Bounds without integrals for a well with exponential walls

(a) A particle on the line has H = −d²/dx² + V with V = (1/2)e^(−2x) + 9e^(−x) − 2e^x + 9e^(2x) (ħ²/2m = 1). E₀ is its lowest energy. Enclose E₀ between the extremes of local energies.
(b) As in (a), with V = e^(−2x) + 9e^(−x) − 2e^x + 9e^(2x).
(c) As in (a), with V = 2e^(−2x) + 9e^(−x) − 2e^x + 9e^(2x).

Bounds are rounded outwards (lower ones down, upper ones up). Gaps and percentages come from the rounded numbers as printed.

(a) Put y = e^(−x) > 0, so that y′ = −y and V = y²/2 + 9y − 2/y + 9/y².

The positive function φ = exp(−∫W dx) has the local energy U = Hφ/φ = V + W′ − W². Barta's inequality gives E₀ ≥ inf U. If φ has finite energy, its energy is an average of U, so E₀ ≤ sup U too.

With W = b + a/y, U = y²/2 + 9y − b² + (−2ab + a − 2)/y + (9 − a²)/y², and inf U is largest near a = 3.00 and b = −2.43. For W = 3/y − 2,
  W′ = 3/y and W² = 4 − 12/y + 9/y²
  U = y²/2 + 9y − 4 + 13/y
  y(U − 73/4) = y³/2 + 9y² − 89y/4 + 13 = (1/2)y(y − 1)² + 10(y − 91/80)² + 39/640 ≥ 0
so E₀ ≥ 73/4 = 18.25.

With W = ky + b + a/y, U = (1/2 − k²)y² + (−2bk − k + 9)y − 2ak − b² + (−2ab + a − 2)/y + (9 − a²)/y², and inf U is largest near a = 3.00, b = −1.63 and k = −0.708. For W = −2y/3 − 5/3 + 3/y,
  W′ = 2y/3 + 3/y and W² = 4y²/9 + 20y/9 − 11/9 − 10/y + 9/y²
  U = y²/18 + 67y/9 + 11/9 + 11/y
  y(U − 97/5) = y³/18 + 67y²/9 − 818y/45 + 11 = (y − 6/5)²(y/18 + 959/135) + (64/135)(y − 51/40)² ≥ 0
so E₀ ≥ 97/5 = 19.4.

The same form can make sup U small instead. For W = −4y/3 − 4/3 + 7/(2y),
  W′ = 4y/3 + 7/(2y) and W² = 16y²/9 + 32y/9 − 68/9 − 28/(3y) + 49/(4y²)
  U = −23y²/18 + 61y/9 + 68/9 + 65/(6y) − 13/(4y²)
  y²(413/20 − U) = 23y⁴/18 − 61y³/9 + 2357y²/180 − 65y/6 + 13/4 = (23/18)(y² − 61y/23 + 19/12)² + (1/18)(y − 11/12)² + 29y²/6210 ≥ 0
so E₀ ≤ 413/20 = 20.65. Here W runs from −∞ to ∞, so φ decays at both ends.

So 19.40 ≤ E₀ ≤ 20.65, a gap of 28% of the zero-point energy (4.51). Numerically (uncertified) E₀ ≈ 20.589. On the same scale the lower bounds 18.25 and 19.40 miss it by 52% and 26%, and the upper by 1.4%.

(b) Put y = e^(−x) > 0, so that y′ = −y and V = y² + 9y − 2/y + 9/y².

With W = b + a/y, U = y² + 9y − b² + (−2ab + a − 2)/y + (9 − a²)/y², and inf U is largest near a = 3.00 and b = −2.52. For W = 3/y − 3,
  W′ = 3/y and W² = 9 − 18/y + 9/y²
  U = y² + 9y − 9 + 19/y
  y(U − 19) = y³ + 9y² − 28y + 19 = (y − 5/4)²(y + 15/16) + (169/16)(y − 67/52)² ≥ 0
so E₀ ≥ 19.

With W = ky + b + a/y, U = (1 − k²)y² + (−2bk − k + 9)y − 2ak − b² + (−2ab + a − 2)/y + (9 − a²)/y², and inf U is largest near a = 3.00, b = −1.43 and k = −1.00. For W = −y − 3/2 + 3/y,
  W′ = y + 3/y and W² = y² + 3y − 15/4 − 9/y + 9/y²
  U = 7y + 15/4 + 10/y
  y(U − 163/8) = 7y² − 133y/8 + 10 = 7(y − 19/16)² + 33/256 ≥ 0
so E₀ ≥ 163/8 = 20.375.

The same form can make sup U small instead. For W = −39y/25 − 29/25 + 17/(5y),
  W′ = 39y/25 + 17/(5y) and W² = 1521y²/625 + 2262y/625 − 5789/625 − 986/(125y) + 289/(25y²)
  U = −896y²/625 + 4338y/625 + 5789/625 + 1161/(125y) − 64/(25y²)
  y²(2689/125 − U) = 896y⁴/625 − 4338y³/625 + 7656y²/625 − 1161y/125 + 64/25 = (896/625)(y² − 2169y/896 + 4/3)² + (3969/160000)(y − 128/189)² + 577y²/672000 ≥ 0
so E₀ ≤ 2689/125 = 21.512. Here W runs from −∞ to ∞, so φ decays at both ends.

So 20.375 ≤ E₀ ≤ 21.512, a gap of 24% of the zero-point energy (4.74). Numerically (uncertified) E₀ ≈ 21.4639. On the same scale the lower bounds 19.000 and 20.375 miss it by 52% and 23%, and the upper by 1.0%.

(c) Put y = e^(−x) > 0, so that y′ = −y and V = 2y² + 9y − 2/y + 9/y².

With W = by + a/y, U = (2 − b²)y² + (9 − b)y − 2ab + (a − 2)/y + (9 − a²)/y², and inf U is largest near a = 1.93 and b = −1.41. For W = 2/y − 4y/3,
  W′ = 4y/3 + 2/y and W² = 16y²/9 − 16/3 + 4/y²
  U = 2y²/9 + 31y/3 + 16/3 + 5/y²
  y²(U − 125/6) = 2y⁴/9 + 31y³/3 − 31y²/2 + 5 = (y − 1)²(2y²/9 + 97y/9 + 41/18) + (32/9)(y − 7/8)² ≥ 0
so E₀ ≥ 125/6 > 20.833.

The same form can make sup U small instead. For W = 61/(20y) − 13y/5,
  W′ = 13y/5 + 61/(20y) and W² = 169y²/25 − 793/50 + 3721/(400y²)
  U = −119y²/25 + 58y/5 + 793/50 + 21/(20y) − 121/(400y²)
  y²(71/3 − U) = 119y⁴/25 − 58y³/5 + 1171y²/150 − 21y/20 + 121/400 = (y − 7/6)²[(119/25)(y − 37/714)² + 4388/26775] + 91y/2700 + 67/1080 ≥ 0
so E₀ ≤ 71/3 < 23.667. Here W runs from −∞ to ∞, so φ decays at both ends.

With W = ky + b + a/y, U = (2 − k²)y² + (−2bk − k + 9)y − 2ak − b² + (−2ab + a − 2)/y + (9 − a²)/y², and inf U is largest near a = 3.00, b = −1.21 and k = −1.41. For W = −4y/3 − 4/3 + 3/y,
  W′ = 4y/3 + 3/y and W² = 16y²/9 + 32y/9 − 56/9 − 8/y + 9/y²
  U = 2y²/9 + 61y/9 + 56/9 + 9/y
  y(U − 22) = 2y³/9 + 61y²/9 − 142y/9 + 9 = (y − 1)²(2y/9 + 9/2) + (49/18)(y − 9/7)² ≥ 0
so E₀ ≥ 22.

The same form can make sup U small instead. For W = −15y/8 − 21/20 + 67/(20y),
  W′ = 15y/8 + 67/(20y) and W² = 225y²/64 + 63y/16 − 573/50 − 1407/(200y) + 4489/(400y²)
  U = −97y²/64 + 111y/16 + 573/50 + 1677/(200y) − 889/(400y²)
  y²(369/16 − U) = 97y⁴/64 − 111y³/16 + 4641y²/400 − 1677y/200 + 889/400 = (97/64)(y² − 222y/97 + 6/5)² + (9/400)(y − 4/3)² + 9y²/2425 ≥ 0
so E₀ ≤ 369/16 < 23.063. Here W runs from −∞ to ∞, so φ decays at both ends.

So 22.000 ≤ E₀ ≤ 23.063, a gap of 21% of the zero-point energy (5.11). Numerically (uncertified) E₀ ≈ 23.0193. On the same scale the lower bounds 20.833 and 22.000 miss it by 43% and 20%, and the upper bounds 23.667 and 23.063 by 13% and 0.86%.